Temple and Schur bounds for Ni₃Cr₂ as a strip of 3 edge-sharing triangles

Sites 1, 3, 5 are Ni²⁺ (s = 1); sites 2, 4 are Cr³⁺ (s = 3/2). H = Σ J Sᵢ·Sⱼ over 7 bonds (model values, cm⁻¹):
J = 20 on 1–2, 2–3, 3–4, 4–5
J = 14 on 1–3
J = 12 on 3–5
J = 4 on 2–4
Bound E(S), the lowest energy of total spin S, and find the ground state's spin.

Bounds are rounded outwards (lower ones down, upper ones up), and the squared elements w and the terms of Schur's sum are rounded up. Errors and differences come from the printed numbers.

With S(…) summing spins, H is H₀ = 20 S₁·S₂ + 20 S₄·S₅ + 20 S(1,2,4,5)·S₃ plus V = −6 S₁·S₃ + 4 S₂·S₄ − 8 S₃·S₅. If S(1,2), S(4,5) and S(1,2,4,5) have spins a, b and c, H₀ has Kambe's levels ε = 10 a(a+1) + 10 b(b+1) − 10 c(c+1) + 10 S(S+1) − 135. Piece by piece,
  −6 S₁·S₃ ≥ −6×1×1 = −6
  4 S₂·S₄ ≥ −4×(3/2)×(3/2 + 1) = −15
  −8 S₃·S₅ ≥ −8×1×1 = −8
So V ≥ −6 − 15 − 8 = −29.

By Weyl, a sector's nth level is at least its nth ε − 29; ρ is this bound for n = 2. Its first Kambe state has ⟨H⟩ = η ≥ E, where each bond of V adds J × projection factors × the dot product of the groups it joins. V's squared elements w to other states follow from 6j symbols, and only nonzero ones are listed. Temple gives E ≥ η − Σw/(ρ − η) if η < ρ. The Schur complement gives E ≥ L if L < ρ and Σ w/(ε − 29 − L) ≤ η − L.

S = 0, 7 multiplets: (a, b, c) = (1/2, 1/2, 1) at ε = −140, (1/2, 3/2, 1) at −110, (3/2, 1/2, 1) at −110, (3/2, 3/2, 1) at −80, …
  η = −140 − 6×(−1/3)×(−2) + 4×(5/3)×(5/3)×(1/4) − 8×(−1/3)×(−2) = −1319/9, between −146.55556 and −146.55555, and ρ = −139.
  To (1/2, 3/2, 1) at −110: w = (5×4 − 3×8)²×5/81 < 0.98766
  To (3/2, 1/2, 1) at −110: w = (−3×6 + 5×4)²×5/81 < 0.24692
  To (3/2, 3/2, 1) at −80: w = 4²×125/162 < 12.346
  Temple: E ≥ −146.55556 − 13.58058/7.55555 ≥ −148.353.
  Schur: L = −147.034 works, as 0.98766/8.034 + 0.24692/8.034 + 12.346/38.034 ≤ 0.12294 + 0.03074 + 0.32461 = 0.47829 ≤ 0.47844.

S = 1, 18 multiplets: (a, b, c) = (1/2, 3/2, 2) at ε = −130, (3/2, 1/2, 2) at −130, (1/2, 1/2, 1) at −120, (1/2, 1/2, 0) at −100, …
  η = −130 − 6×(−1/6)×(−3) + 4×(5/3)×(11/15)×(3/4) − 8×(1/5)×(−3) = −1868/15, between −124.5334 and −124.5333. The lowest ε is degenerate, so Weyl's E ≥ −159 stands.

S = 2, 21 multiplets: (a, b, c) = (3/2, 3/2, 3) at ε = −120, (1/2, 5/2, 3) at −100, (5/2, 1/2, 3) at −100, (1/2, 3/2, 2) at −90, …
  η = −120 − 6×(2/15)×(−4) + 4×(11/15)×(11/15)×(9/4) − 8×(2/15)×(−4) = −8077/75, between −107.6934 and −107.6933, and ρ = −129.
  To (1/2, 5/2, 3) at −100: w = 4²×1/2 = 8
  To (5/2, 1/2, 3) at −100: w = 4²×1/2 = 8
  To (1/2, 3/2, 2) at −90: w = 6²×7/9 = 28
  To (3/2, 1/2, 2) at −90: w = 8²×7/9 < 49.78
  To (3/2, 5/2, 3) at −70: w = (11×4 − 5×8)²×4/625 = 0.1024
  To (5/2, 3/2, 3) at −70: w = (−5×6 + 11×4)²×4/625 = 1.2544
  To (3/2, 3/2, 2) at −60: w = (−6 + 8)²×56/1125 < 0.1992
  To (5/2, 5/2, 3) at −20: w = 4²×81/625 = 2.0736
  To (3/2, 5/2, 2) at −10: w = 8²×1/125 = 0.512
  To (5/2, 3/2, 2) at −10: w = 6²×1/125 = 0.288
  Temple fails, as η ≥ ρ.
  Schur: L = −130.051 works, as 8/1.051 + 8/1.051 + 28/11.051 + 49.78/11.051 + 0.1024/31.051 + 1.2544/31.051 + 0.1992/41.051 + 2.0736/81.051 + 0.512/91.051 + 0.288/91.051 ≤ 7.6118 + 7.6118 + 2.5338 + 4.5046 + 0.0033 + 0.0404 + 0.0049 + 0.0256 + 0.0057 + 0.0032 = 22.3451 ≤ 22.3576.

Diagonalization certifies −146.781326 ≤ E(0) ≤ −146.781325. Errors from that upper end, relative to η − E ≈ −146.55555 + 146.781325 = 0.225775, with Schur and Ritz keeping the lowest Kambe states exactly:
  Weyl: ≥ −169 (9841%)
  Temple: ≥ −148.353 (696%)
  1 state: ≥ −147.034 (112%), ≤ −146.55555 (100%)
  3 states: ≥ −146.922 (62%), ≤ −146.587 (86%)
  6 states: ≥ −146.781346 (<0.01%), ≤ −146.78120 (0.055%)
Second-order perturbation theory, −146.55555 − 0.98766/30 − 0.24692/30 − 12.346/60 ≈ −146.802, is too low by 9.2% of η − E.

For other spins Weyl gives E(3) ≥ −119 from (3/2, 5/2, 4), E(4) ≥ −89 from (5/2, 5/2, 5), E(5) ≥ 11 from (5/2, 5/2, 5), and no less for the rest. That leaves S = 0 and 1 open. With every sector diagonalized, E(0) ≤ −146.781325 and any other spin has E ≥ −130.465, so 0 is lowest, by at least 16.316325 cm⁻¹.